Effective mass along ∇z from the ground state's density, in a tetragonal lattice with space group P4/mmm

In the infinite continuum, H = −∇² + (∇²√ρ)/√ρ has ground state √ρ, where

ρ = 1 + 0.25 C₁ − 0.3 C₂
C₁ = cos z
C₂ = cos x cos z + cos y cos z

The coordinates are the phases of the reciprocal basis vectors, in which ∇² = ∂x² + ∂y² + 1.5∂z². For small k along ∇z the lowest band is φ|k|². Bound φ = m/m*, which is also a mean-field condensate's superfluid fraction at this density.

Bounds are rounded outwards (lower ones down, upper ones up). Percentages come from the printed numbers.

For periodic u, the state √ρ exp(iκ(z + u)) has energy κ²J, where J = ⟨ρ|∇(z + u)|²⟩ is a mean over the cell. The best u is exact to order κ², so φ = min J/1.5. Term by term, 0.15 ≤ ρ ≤ 1.85, so φ ≥ 0.15. By Cauchy–Schwarz, any conserved current also gives a lower bound. A uniform one gives φ ≥ 1/⟨1/ρ⟩ ≥ 0.89, and straight streamlines (Leggett) the mean of each line's harmonic mean, φ ≥ 0.91. At fixed z, ρ averages to 1 + 0.25 cos z, so the best u(z) gives the harmonic mean of that, φ ≤ 0.969.

Any u has a residual r = ∇·ρ∇(z + u), and correcting it would lower J by exactly ⟨r (−∇·ρ∇)⁻¹ r⟩. Replacing ρ there by its extremes puts the minimum between J − R/0.15 and J − R/1.85, where R = ⟨r (−∇²)⁻¹ r⟩. These six waves are needed, with −∇²f = tf:

wave | t | mean square
f₁ = sin z | 1.5 | 1/2
f₂ = cos x sin z + cos y sin z | 2.5 | 1/2
f₃ = sin 2z | 6 | 1/2
f₄ = cos x sin 2z + cos y sin 2z | 7 | 1/2
f₅ = cos x cos y sin 2z | 8 | 1/8
f₆ = cos 2x sin 2z + cos 2y sin 2z | 10 | 1/2

∇z·∇C₁ = −1.5 f₁ and ∇z·∇C₂ = −1.5 f₂. So u = 0 has r = −0.375 f₁ + 0.45 f₂ and R = 0.375²×(1/2)/1.5 + 0.45²×(1/2)/2.5 ≈ 0.08738, giving 0.611 ≤ φ ≤ 0.969, which gains nothing from below. Next vary u in f₁ and f₂.

−∇·(C₁∇f₁) = (3/2) f₃
−∇·(C₂∇f₁) = (3/2) f₄
−∇·(C₁∇f₂) = 2 f₄
−∇·(C₂∇f₂) = (3/2) f₃ + 4 f₅ + (5/4) f₆

With coefficients c₁ and c₂, J = 1.5 + 0.375 c₁ − 0.45 c₂ + 0.75 c₁² + 1.25 c₂². Near its minimum, u = −0.25 f₁ + 0.18 f₂ has J ≈ 1.4126 and
r = 0.17475 f₃ − 0.2025 f₄ + 0.216 f₅ + 0.0675 f₆.
Then R ≈ 0.00643 (46% from f₄, 40% from f₃, 11% from f₅ and the rest from f₆), so 0.913 ≤ φ ≤ 0.940. The best u has the symmetry of ∇z·∇ρ, and all such waves up to a cutoff give:

symmetrized waves in u | J/1.5 ≤ | φ ≥ | φ ≤ | width/(1 − φ) | time
2 with t ≤ 2.5 | 0.942 | 0.913 | 0.940 | 42% | 1 ms
5 with t ≤ 6 | 0.941 | 0.921 | 0.939 | 28% | 0.8 ms
11 with t ≤ 10.5 | 0.9371 | 0.9329 | 0.9367 | 5.9% | 0.8 ms
25 with t ≤ 19 | 0.93630 | 0.93552 | 0.93623 | 1.1% | 1 ms
56 with t ≤ 35 | 0.93615 | 0.93598 | 0.93614 | 0.25% | 1 ms
127 with t ≤ 62.5 | 0.936112 | 0.936100 | 0.936111 | 0.017% | 3 ms
282 with t ≤ 109 | 0.93610863 | 0.93610792 | 0.93610858 | 0.0010% | 8 ms

So 1.06825214 ≤ m*/m ≤ 1.06825290. Second order in ρ − 1 gives 1 − 0.08738/1.5, which is provably too high, by about 8.8% of 1 − φ. Along ∇x, φ lies in [0.9904, 0.9905], so that direction is lighter.

Changing the modulation gives:

ρ | second order | certified φ
1 + 0.125 C₁ − 0.15 C₂ | 0.9854 | [0.9851, 0.9852]
1 − 0.3 C₂ | 0.9730 | [0.9718, 0.9719]
1 + 0.25 C₁ | 0.9688 | [0.9682, 0.9683]